An electron in a hard sphere with a trigonal field

In atomic units and without spin, H = ½p² + 30(x³ − 3xy²) in the continuum ball r < 1, with ψ = 0 at its wall. Enclose E, the lowest level with L_z ≡ 1 mod 3 and even parity in z. Levels are counted within that sector.

Bounds are rounded outwards (lower ones and floors down, upper ones up). Gaps come from the printed numbers.

Split off U = 30(x³ − 3xy²), which is at least −30 in the ball. The rest separates, and local energies bound its first levels:
level | orbital (m) | at least | with U = −30
1 | 2p (1) | 10.09 | −19.91
2 | 3d (−2) | 16.60 | −13.40
3 | 4f (1) | 24.41 | −5.59
4 | 3p (1) | 29.83 | −0.17
5 | 5g (−2) | 33.47 | 3.47
6 | 5g (4) | 33.47 | 3.47
7 | 4d (−2) | 41.35 | 11.35
8 | 6h (−5) | 43.76 | 13.76
9 | 6h (1) | 43.76 | 13.76
10 | 5f (1) | 54.25 | 24.25

Try f = r(1 − r)Y(1, 1), where Y(ℓ, m) are normalized spherical harmonics with Condon–Shortley signs.
  (x³ − 3xy²)Y(1, 1) = r³[−(6√5/35)Y(2, −2) − (4√105/105)Y(4, 4) + (2√15/105)Y(4, −2)], and ⟨r³⟩ = 7/24.
With ⟨½p²⟩ = 21/2, E ≤ 10.5, and the variance is 63.32. Temple's bound E ≥ ⟨H⟩ − variance/(ρ − ⟨H⟩) needs a floor ρ under level 2 but above ⟨H⟩, and −13.40 is too low.

To raise it, replace U by sU − 30(1 − s), so that every level rises with s. A floor ρ for one level then stays valid at larger s. There, each negative root of (H − ρ)v = μ(H − ρ)²v in a basis gives a floor ρ + 1/μ for one of the levels below (Lehmann). With 225 polynomials, and each s chosen beforehand from their Ritz values:
s | floor used | new floors, from level 1 | seconds, given the matrices
0.3 | 24.25 for level 10 | −11.10, −4.39, 3.30, 8.56, 12.41, 12.71, 20.02, 22.65, 23.11 | 0.02
0.35 | 22.65 for level 8 | −9.67, −2.89, 4.76, 9.97, 13.88, 14.28, 21.41 | 0.01
0.55 | 21.41 for level 7 | −4.06, 3.11, 10.53, 15.53, 19.75, 20.63 | 0.01
0.65 | 19.75 for level 5 | −1.31, 6.11, 13.38, 18.28 | 0.01
0.8 | 18.28 for level 4 | 2.74, 10.59, 17.61 | 0.01
1 | 17.61 for level 3 | 7.99, 16.55 | 0.01
With ρ = 16.55 as the floor for level 2, the single function f gives E ≥ 10.500 − 63.32/6.05 ≥ 0. Three orthogonal functions, each normalized, do better:
function | row of H | row of H² | coefficient
r(1 − r)Y(1, 1) | 10.500, −3.779, −4.097 | 173.57, −129.90, −223.68 | 10
r²(1 − r)Y(2, −2) | −3.779, 18.000, 0 | −129.90, 511.14, 37.57 | 2
r⁴(1 − r)Y(4, 4) | −4.097, 0, 39.000 | −223.68, 37.57, 2487.36 | 1
That mixture has ⟨H⟩ ≈ 927.9/105 ≈ 8.837, ⟨H²⟩ ≈ 12369.6/105 ≈ 117.81 and variance 39.7, so 3.6 ≤ E ≤ 8.9.

Lehmann's lower bound is Temple's for the best mixture. Here it and Ritz's upper bound use polynomials in r, x, y and z that vanish at the wall, and Δ ≈ 8.56 is the distance to level 2.
degree | functions | Lehmann from 16.55 | Ritz | gap/Δ | seconds, given the matrices
2 | 1 | 0 | 11 | 1.3 | 0.003
3 | 3 | 6.1 | 8.9 | 0.33 | 0.003
4 | 6 | 6.6 | 8.7 | 0.25 | 0.003
5 | 11 | 7.25 | 8.21 | 0.11 | 0.003
6 | 18 | 7.90 | 8.04 | 0.016 | 0.003
8 | 39 | 7.943 | 8.002 | 0.0069 | 0.004
10 | 72 | 7.9942 | 7.9963 | 2.5e-4 | 0.006
12 | 120 | 7.99594 | 7.99613 | 2.2e-5 | 0.01
15 | 225 | 7.9961221 | 7.9961236 | 1.8e-7 | 0.03
The first floor, −13.40, is below E itself.

The best function has ⟨x³ − 3xy²⟩ ≈ −0.137 (f has 0), and its largest weights are 0.8086 on Y(1, 1), 0.1601 on Y(2, −2), 0.0210 on Y(4, 4), 0.0050 on Y(3, 1) and 0.0033 on Y(5, −5) (uncertified).

Scaling the applied field:
factor | steps in s | level 2's floor before | after | lower | upper
0.1 | 1 | 13.60 | 16.60 | 10.0737 | 10.0738
0.3 | 2 | 7.60 | 16.61 | 9.9015 | 9.9016
0.7 | 4 | −4.40 | 16.60 | 9.0534 | 9.0535
1 | 6 | −13.40 | 16.55 | 7.9961 | 7.9962
1.3 | 6 | −22.40 | 8.74 | 6.5959 | 6.5961